Building a superpotential for a Song–Lin-type potential for strangeonium, one function at a time

In the continuum in three dimensions, H = −2∇² + V(r), in GeV and GeV⁻¹, for two quarks of mass 0.5, with V(r) = −0.9/√r + 0.5√r. Bound the lowest level E with ℓ = 0 and with ℓ = 1 by factorizing H. Errors are relative to the kinetic energy.

Bounds are rounded outwards (lower ones down, upper ones up). Errors come from the printed numbers, unless stated otherwise.

For ℓ = 0 and any φ(r), let A = d/dr − 1/r + φ. On reduced radial functions H = 2A†A + L, where L = V + 2(φ′ + 2φ/r − φ²), so E ≥ inf L (Barta), as A†A ≥ 0. If the solution of Au = 0 has a finite norm and energy, it gives the upper bound ⟨L⟩. Maximizing inf L is a convex problem. Of 29 candidate terms, each step adds the one that does best and can be rounded and proved in interval arithmetic, with near ties going to the shorter formula. A few of the others, picked by rank, are compared with it, using unrounded and uncertified optima. The tables give each step's bounds, L at a few radii, and the time to round and prove the lower bound. Errors are measured from the middle of the node count's interval.

1. Alone, r^(1/4) leaves an error of 18%. Using a constant instead would make it 2.3 times as large, and using 1/(10 + r) instead would make it 3.3 times as large. With φ = 0.32r^(1/4), L = 1.44/r^(3/4) − 0.9/√r + 0.2952√r ≥ 0.62, tightest at r ≈ 2.7. Here u = r exp(−0.256r^(5/4)).
2. Adding r e^(−0.1r) removes 91% of the error. That gain would be 98% as large with r/√(25 + r²), 7.6% with 1/(5 + r) and under 1% with 1/r. With φ = 0.17r^(1/4) + 0.0843r e^(−0.1r), L = 0.765/r^(3/4) − 0.9/√r + 0.4422√r + 0.5058e^(−0.1r) − 0.01686r e^(−0.1r) − 0.057324r^(5/4) e^(−0.1r) − 0.01421298r²e^(−0.2r) ≥ 0.6788, tightest at r ≈ 1.5 and 4.4. Here u = r exp(−0.136r^(5/4) + 8.43e^(−0.1r) + 0.843r e^(−0.1r)).
3. Adding r e^(−0.25r²) removes 51% of the error. That gain would be 60% as large with r/√(1 + r²), 11% with 1/(1 + r) and under 1% with 1/r. With φ = 0.14r^(1/4) + 0.0997r e^(−0.1r) + 0.011r e^(−0.25r²), φ′ = 0.035/r^(3/4) + 0.00997(10 − r)e^(−0.1r) + 0.0055(2 − r²)e^(−0.25r²) and L ≥ 0.6818, tightest at r ≈ 0.90, 2.3 and 5.1.

A validated node count gives 0.684736 < E < 0.684737, with a kinetic energy near 0.357.
step | lower | error | upper | error | L(0.5) | L(1.7) | L(3.1) | L(4.9) | L(8) | time
1 | 0.62 | 18% | 0.6890 | 1.2% | 1.358 | 0.662 | 0.625 | 0.684 | 0.819 | 9 ms
2 | 0.6788 | 1.7% | 0.68492 | 0.051% | 0.7734 | 0.6796 | 0.6811 | 0.6797 | 0.7298 | 30 ms
3 | 0.6818 | 0.82% | 0.68485 | 0.032% | 0.7012 | 0.6829 | 0.6833 | 0.6821 | 0.7203 | 80 ms

Refitting without one term multiplies the final unrounded error by ∞ (r^(1/4)), 10 (r e^(−0.1r)) and 2.1 (r e^(−0.25r²)). At step 3 the dual optimum (uncertified), the lowest-energy distribution that these terms can't rule out, puts probabilities 0.104, 0.492 and 0.404 at r ≈ 0.919, 2.30 and 5.09. Its ⟨r⟩ ≈ 3.28 and ⟨V⟩ ≈ 0.328 compare with the true 3.28 and 0.327.

For ℓ = 1, L = V + 2(φ′ + 4φ/r − φ²).

1. Alone, r^(1/4) leaves an error of 12%. Using a constant instead would make it 2.0 times as large, and using 1/(20 + r) instead would make it 2.8 times as large. With φ = 0.3r^(1/4), L = 2.55/r^(3/4) − 0.9/√r + 0.32√r ≥ 1.075, tightest at r ≈ 5.1. Here u = r² exp(−0.24r^(5/4)).
2. Adding r e^(−0.05r) removes 95% of the error. That gain would be 99% as large with r/√(100 + r²). With φ = 0.142r^(1/4) + 0.0551r e^(−0.05r), L = 1.207/r^(3/4) − 0.9/√r + 0.459672√r + 0.551e^(−0.05r) − 0.00551r e^(−0.05r) − 0.0312968r^(5/4) e^(−0.05r) − 0.00607202r²e^(−0.1r) ≥ 1.1185, tightest at r ≈ 3.4 and 7.6. Here u = r² exp(−0.1136r^(5/4) + 22.04e^(−0.05r) + 1.102r e^(−0.05r)).
3. Adding r/(1 + r²) removes 46% of the error. That gain would be 78% as large with r e^(−r). With φ = 0.17r^(1/4) + 0.0473r e^(−0.05r) − 0.069r/(1 + r²), L = 1.445/r^(3/4) − 0.9/√r + 0.4422√r + 0.473e^(−0.05r) − 0.00473r e^(−0.05r) − 0.032164r^(5/4) e^(−0.05r) − 0.00447458r²e^(−0.1r) − 0.69/(1 + r²) + 0.04692r^(5/4)/(1 + r²) + 0.0130548r²e^(−0.05r)/(1 + r²) + 0.266478r²/(1 + r²)² ≥ 1.1195, tightest at r ≈ 2.6 and 6.3.

A validated node count gives 1.1206842 < E < 1.1206843, with a kinetic energy near 0.388.
step | lower | error | upper | error | L(1) | L(3.4) | L(5.2) | L(7.5) | L(10) | time
1 | 1.075 | 12% | 1.1251 | 1.1% | 1.970 | 1.120 | 1.076 | 1.110 | 1.181 | 10 ms
2 | 1.1185 | 0.56% | 1.120713 | 0.0074% | 1.2503 | 1.1187 | 1.1197 | 1.1185 | 1.1235 | 50 ms
3 | 1.1195 | 0.31% | 1.120711 | 0.0069% | 1.1493 | 1.1198 | 1.1198 | 1.1202 | 1.1293 | 80 ms

At step 3 the dual optimum (uncertified), the lowest-energy distribution that these terms can't rule out, puts probabilities 0.28 and 0.72 at r ≈ 2.71 and 6.43. Its ⟨r⟩ ≈ 5.39 and ⟨V⟩ ≈ 0.735 compare with the true 5.40 and 0.733.

These factorizations alone put the excitation energy between 0.4346 and 0.4390.